Pairing of 6 active neutrons in the sd and f7/2 orbits above ¹⁶O: quasi-spin bounds

Above a frozen core, the model keeps four levels (d5/2, s1/2, d3/2, f7/2) at ε = 0, 0.9, 5.1, 10 MeV, with room for Ω = 3, 1, 2, 4 time-reversed pairs. All 6 neutrons are paired (seniority 0). With p_j pairs in level j, and S₊ = Σ S_j₊ creating a pair in any state,
H = 1.8 p₂ + 10.2 p₃ + 20 p₄ − G S₊S₋, G = 0.5 MeV.
Bound the lowest energy E in this sector.

Bounds are rounded outwards (lower ones down, upper ones up), and the terms that go into them to the safe side. Gaps come from the printed numbers, unless stated otherwise.

The levels are quasi-spins 3/2, 1/2, 1, 2, with S_j₊S_j₋ = p_j(Ω_j − p_j + 1). The Fermi sea p = (3, 0, 0, 0) gives E ≤ 0 − 0.5·(3·1) = −1.5. The total quasi-spin is ≤ 5, so its Casimir gives S₊S₋ ≤ 3·8 = 24 and E ≥ 0 − 0.5·24 = −12. The state φ that attains 24 fills each level to 3/10, and has energy (3/10)·102.2 − 12 ≤ 18.660.

Pair vibrations (RPA). Close the lowest two levels, with four pairs and energy 1.8. Let b = S_j₋/√Ω_j above and S_j₊/√Ω_j below. Then b†b is at most the number of excitations and [b, b†] ≤ 1, so Bogoliubov's sum of squares for true bosons, if stable, still bounds H from below. The modes solve
3/z + 1/(z − 1.8) + 2/(10.2 − z) + 4/(20 − z) = 1/0.5.
At z = 3.4746 the left side is at most 0.8634088 + 0.5971576 + 0.2973801 + 0.2420517 < 1/0.5, so this chemical potential is stable, and the roots below that are ≤ 1.0396 and 3.4746. Their shifts from the closed levels give the zero-point energy, and the missing pair counts at the chemical potential, so E ≥ 1.8 − 3.4746 − (1.0396 − 0) − (3.4746 − 1.8) ≥ −4.389.

Cauchy–Schwarz. With weights w = 0.54, 0.26, 0.1, 0.1 of sum 1, S₊S₋ ≤ Σ S_j₊S_j₋/w_j, so H ≥ Σ f_j(p_j) with convex f_j:
f₁ = −(0.5/0.54) p(4 − p), increments −2.778, −0.926, 0.926
f₂ = 1.8 p − (0.5/0.26) p(2 − p), increments −0.123
f₃ = 10.2 p − (0.5/0.1) p(3 − p), increments 0.200, 10.200
f₄ = 20 p − (0.5/0.1) p(5 − p), increments 0, 10.000, 20.000, 30.000
The 3 smallest increments end at −0.123 (next: 0) and give p = (2, 1, 0, 0), so E ≥ −3.7038 − 0.1231 + 0 + 0 ≥ −3.827.

Two-level pieces. Write H as a sum of three pieces, each with one step of the spectrum and a share of G, so that E is at least the sum of their minima. With q pairs above level k, a piece is tridiagonal in q, for two quasi-spins that Perron–Frobenius makes maximal.
k | piece | quasi-spins | q | lowest ≥
1 | 1.8 q − 0.12 S₊S₋ | 3/2, 7/2 | 0 to 3 | −0.7010
2 | 8.4 q − 0.375 S₊S₋ | 2, 3 | 0 to 3 | −3.0464
3 | 9.8 q − 0.005 S₊S₋ | 3, 2 | 0 to 3 | −0.0602
Piece 1 has diagonal (−0.36, 0.48, 1.8, 3.6) and off-diagonal −0.12·(√21, √48, √45). Shifted by 0.7010, its pivots are 0.341, 0.294, 0.152, 0.025 > 0.
Piece 2 has diagonal (−2.25, 3.9, 11.55, 20.7) and off-diagonal −0.375·(6, √60, √48). Shifted by 3.0464, its pivots are 0.796, 0.590, 0.288, 0.27 > 0.
Piece 3 has diagonal (−0.06, 9.73, 19.54, 29.37) and off-diagonal −0.005·(√48, √60, 6). Shifted by 0.0602, its pivots are 0.000200, 3.79, 19.6, 29 > 0.
Summing all three, E ≥ −3.808.

Barta. No off-diagonal element of H is positive, so E is at least the least local energy Hψ/ψ of any ψ > 0. With the amplitude Π x_j^p_j on each placement of the 3 pairs, Hψ/ψ = Σ 2ε_j p_j − G[3 + (Σ p_j/x_j)(Σ (Ω_j − p_j) x_j)]. For x = 1, 0.46, 0.17, 0.095, the five lowest of the 15 fillings p and the highest are
(2, 1, 0, 0): 1.8 − 0.5·(3 + 4.174·1.72) ≥ −3.290
(3, 0, 0, 0): 0 − 0.5·(3 + 3·1.18) ≥ −3.270
(0, 0, 0, 3): 60 − 0.5·(3 + (600/19)·3.895) ≥ −3.000
(0, 1, 2, 0): 22.2 − 0.5·(3 + 13.9387·3.38) ≥ −2.857
(0, 0, 2, 1): 40.4 − 0.5·(3 + 22.29103·3.745) ≥ −2.840
(1, 0, 0, 2): 40 − 0.5·(3 + 22.0527·2.99) ≥ 5.531
So E ≥ −3.290.

The projected BCS state (S₁₊ + 0.46 S₂₊ + 0.097 S₃₊ + 0.05 S₄₊)³|0⟩/3! has a squared norm of about 1.74, the t³ coefficient of (1 + t)³ (1 + 0.2116 t) (1 + 0.009409 t)² (1 + 0.0025 t)⁴. It has ⟨p⟩ ≈ 2.56, 0.375, 0.0400, 0.0214 and, from unrounded values, Σ 2ε_j⟨p_j⟩ ≤ 1.51059 and ⟨S₊S₋⟩ ≥ 8.43773, so E ≤ 1.51059 − 0.5·8.43773 ≤ −2.7082. Barta's least and greatest local energies Hψ/ψ for a converged ψ > 0 (15 components, 10 ms) give −2.7216 ≤ E ≤ −2.7215, with ⟨p⟩ ≈ 2.57, 0.366, 0.0412, 0.0216. That upper bound is a gain of 1.2215 MeV on the sea, of which this projected state misses 1.1%.

The column G = 0.5 gives the gap from each lower bound above to −2.7215, as a share of that gain. The other two use their own gains, and retuned, unrounded bounds.
method | G = 0.125 | G = 0.5 | G = 2 | time
Casimir | 4870% | 760% | 111% | <1 ms
bosons | 18% | 137% | 69% | 40 ms
Cauchy–Schwarz | 1.9% | 91% | 51% | 40 ms
two-level pieces | 391% | 89% | 9.2% | 40 ms
Barta | 84% | 47% | 7.9% | 30 ms